The order of the low levels of He₂H₂⁴⁺ (line, R = 2.5 bohr)

Two electrons move in the continuum around fixed nuclei: H(1), He(1), He(2) and H(2) lie on a line in that order, with spacing R, where R = 2.5. In atomic units Ĥ = h₁ + h₂ + 1/r₁₂, with h = −∇²/2 − 1/r_H(1) − 2/r_He(1) − 2/r_He(2) − 1/r_H(2). Energies omit the nuclear repulsion, 2·2/2.5 + 4/2.5 + 2·2/5 + 1/7.5 ≈ 4.133. The point group is D∞h, of whose rotations about the z axis only multiples of 45° are used to sort the states. Levels are numbered 1¹Σg⁺, 2¹Σg⁺, … in each sector. How much of their order can be proved?

Bounds are rounded outwards (lower ones down, upper ones up). Gaps come from the printed numbers.

The states of h below −0.91 are counted by the eigenvalues above 1 of its Birman–Schwinger kernel. Expanding that in 2024 Sturmians, with a bound on the rest, shows that eigenvalue number 24 is at most 0.983, so there are only 23: 5×σg + 4×σu + 3×πu + 2×πg + δg + δu. Gaussian orbitals |i⟩ approximate those, and 3×σg + 3×σu + πu + πg more allow for correlation. Bounds on their residuals prove h ≥ Σ eᵢ|i⟩⟨i| − 0.91(1 − P), where P projects on all 33. These are the main ones used below, with their radius about the centre of charge, their mean inverse distance from each kind of centre (which shows where they sit) and their e:

orbital | √⟨r²⟩ | ⟨1/r_H(1)⟩ | ⟨1/r_He(1)⟩ | e
1σg | 1.43 | 0.29 | 1.17 | −3.486
1σu | 1.54 | 0.30 | 1.25 | −3.315
2σg | 2.96 | 0.49 | 0.47 | −1.941
2σu | 3.53 | 0.59 | 0.39 | −1.840
1πu | 2.1 | 0.26 | 0.52 | −1.807
3σg | 2.6 | 0.32 | 0.60 | −1.673
1πg | 2.7 | 0.29 | 0.46 | −1.489

Without repulsion a configuration has its bare energy, the sum of its e. A state with an electron outside P is only known to lie above −3.486 − 0.91 = −4.396, a ceiling on every bound from these orbitals. Bazley's projection restores part of the repulsion: by Cauchy–Schwarz, 1/r₁₂ is at least the operator that is (Q r₁₂ Q)⁻¹ on a set Q of configurations and 0 elsewhere, so that replacement lowers every level. Here Q holds all 1089 products, and the true Ĥ in the same space gives upper bounds (21 s). Each gap is relative to the level's distance below the one-electron ion at −3.484.

level | leading configuration (uncertified) | its bare energy | lower | upper | gap
1¹Σg⁺ | (1σg)² 70% | −3.486 − 3.486 = −6.972 | −6.437 | −6.428 | 0.31%
1³Σu⁺ | 1σg 1σu over 99% | −3.486 − 3.315 = −6.801 | −6.399 | −6.393 | 0.21%
1¹Σu⁺ | 1σg 1σu 92% | −3.486 − 3.315 = −6.801 | −5.768 | −5.682 | 3.9%
2¹Σg⁺ | (1σu)² 65% | −3.315 − 3.315 = −6.630 | −5.721 | −5.638 | 3.9%
1³Σg⁺ | 1σg 2σg 80% | −3.486 − 1.941 = −5.427 | −5.094 | −5.089 | 0.31%
3¹Σg⁺ | 1σg 2σg 72% | −3.486 − 1.941 = −5.427 | −5.071 | −5.063 | 0.51%
2³Σu⁺ | 1σg 2σu 77% | −3.486 − 1.840 = −5.326 | −5.051 | −5.045 | 0.38%
2¹Σu⁺ | 1σg 2σu 68% | −3.486 − 1.840 = −5.326 | −5.048 | −5.040 | 0.51%
1³Πu | 1σg 1πu 93% | −3.486 − 1.807 = −5.293 | −4.868 | −4.857 | 0.80%
1¹Πu | 1σg 1πu 89% | −3.486 − 1.807 = −5.293 | −4.832 | −4.816 | 1.2%
3³Σu⁺ | 1σu 2σg 73% | −3.315 − 1.941 = −5.256 | −4.830 | −4.819 | 0.82%
2³Σg⁺ | 1σu 2σu 82% | −3.315 − 1.840 = −5.155 | −4.796 | −4.785 | 0.85%
3¹Σu⁺ | 1σu 2σg 65% | −3.315 − 1.941 = −5.256 | −4.794 | −4.775 | 1.5%
4¹Σg⁺ | 1σu 2σu 70% | −3.315 − 1.840 = −5.155 | −4.770 | −4.751 | 1.5%
1¹Πg | 1σu 1πu 64% | −3.315 − 1.807 = −5.122 | −4.735 | −4.726 | 0.72%
3³Σg⁺ | 1σg 3σg 88% | −3.486 − 1.673 = −5.159 | −4.725 | −4.713 | 0.98%
1³Πg | 1σu 1πu 71% | −3.315 − 1.807 = −5.122 | −4.724 | −4.715 | 0.73%
5¹Σg⁺ | 1σg 3σg 62% | −3.486 − 1.673 = −5.159 | −4.654 | −4.618 | 3.2%
4³Σu⁺ | 1σu 3σg 86% | −3.315 − 1.673 = −4.988 | −4.578 | −4.566 | 1.1%
2³Πg | 1σg 1πg 66% | −3.486 − 1.489 = −4.975 | −4.549 | −4.534 | 1.4%

The same calculation puts every other level at −4.522 or above, so exactly 8·1 + 2·2 + 7·3 + 3·6 = 51 states lie lower, counting each level's spin and spatial degeneracy. The proved order is 1¹Σg⁺ < 1³Σu⁺ < {1¹Σu⁺, 2¹Σg⁺} < 1³Σg⁺ < 3¹Σg⁺ < {2³Σu⁺, 2¹Σu⁺} < 1³Πu < {1¹Πu, 3³Σu⁺} < {2³Σg⁺, 3¹Σu⁺} < 4¹Σg⁺ < 1¹Πg < {3³Σg⁺, 1³Πg} < 5¹Σg⁺ < 4³Σu⁺ < 2³Πg, with overlapping enclosures in braces. Repulsion puts 1³Πg below 5¹Σg⁺, although 1σu 1πu starts 0.037 above 1σg 3σg.

Separate Temple–Lehmann bounds with correlated Gaussians narrow 1¹Σg⁺ to [−6.42875855, −6.42875317], 1³Σu⁺ to [−6.3935122, −6.3935013], 1¹Σu⁺ to [−5.6913012, −5.6912796] and 2¹Σg⁺ to [−5.647463, −5.647393]. That sharpens the order to 1¹Σg⁺ < 1³Σu⁺ < 1¹Σu⁺ < 2¹Σg⁺ < 1³Σg⁺ < 3¹Σg⁺ < {2³Σu⁺, 2¹Σu⁺} < 1³Πu < {1¹Πu, 3³Σu⁺} < {2³Σg⁺, 3¹Σu⁺} < 4¹Σg⁺ < 1¹Πg < {3³Σg⁺, 1³Πg} < 5¹Σg⁺ < 4³Σu⁺ < 2³Πg.

Where one configuration makes up at least half of both a triplet and a singlet of the same symmetry, the best of these enclosures test Hund's rule. The means are those of the pure configuration in each spin:

configuration | levels | ⟨r₁₂⟩ | ⟨1/r₁₂⟩ | singlet − triplet | lower level
1σg 1σu | 1³Σu⁺, 1¹Σu⁺ | 2.62, 1.09 | 0.412, 1.26 | [0.7022001, 0.7022326] | triplet
1σg 2σg | 1³Σg⁺, 3¹Σg⁺ | 3.01, 2.93 | 0.417, 0.497 | [0.018, 0.031] | triplet
1σg 2σu | 2³Σu⁺, 2¹Σu⁺ | 3.56, 3.53 | 0.341, 0.379 | [−0.003, 0.011] | undecided
1σg 1πu | 1³Πu, 1¹Πu | 2.49, 2.30 | 0.473, 0.557 | [0.025, 0.052] | triplet
1σu 2σg | 3³Σu⁺, 3¹Σu⁺ | 3.10, 2.90 | 0.426, 0.487 | [0.025, 0.055] | triplet
1σu 2σu | 2³Σg⁺, 4¹Σg⁺ | 3.57, 3.52 | 0.344, 0.394 | [0.015, 0.045] | triplet
1σg 3σg | 3³Σg⁺, 5¹Σg⁺ | 2.72, 2.67 | 0.449, 0.560 | [0.059, 0.107] | triplet
1σu 1πu | 1³Πg, 1¹Πg | 2.47, 2.43 | 0.479, 0.527 | [−0.020, −0.002] | singlet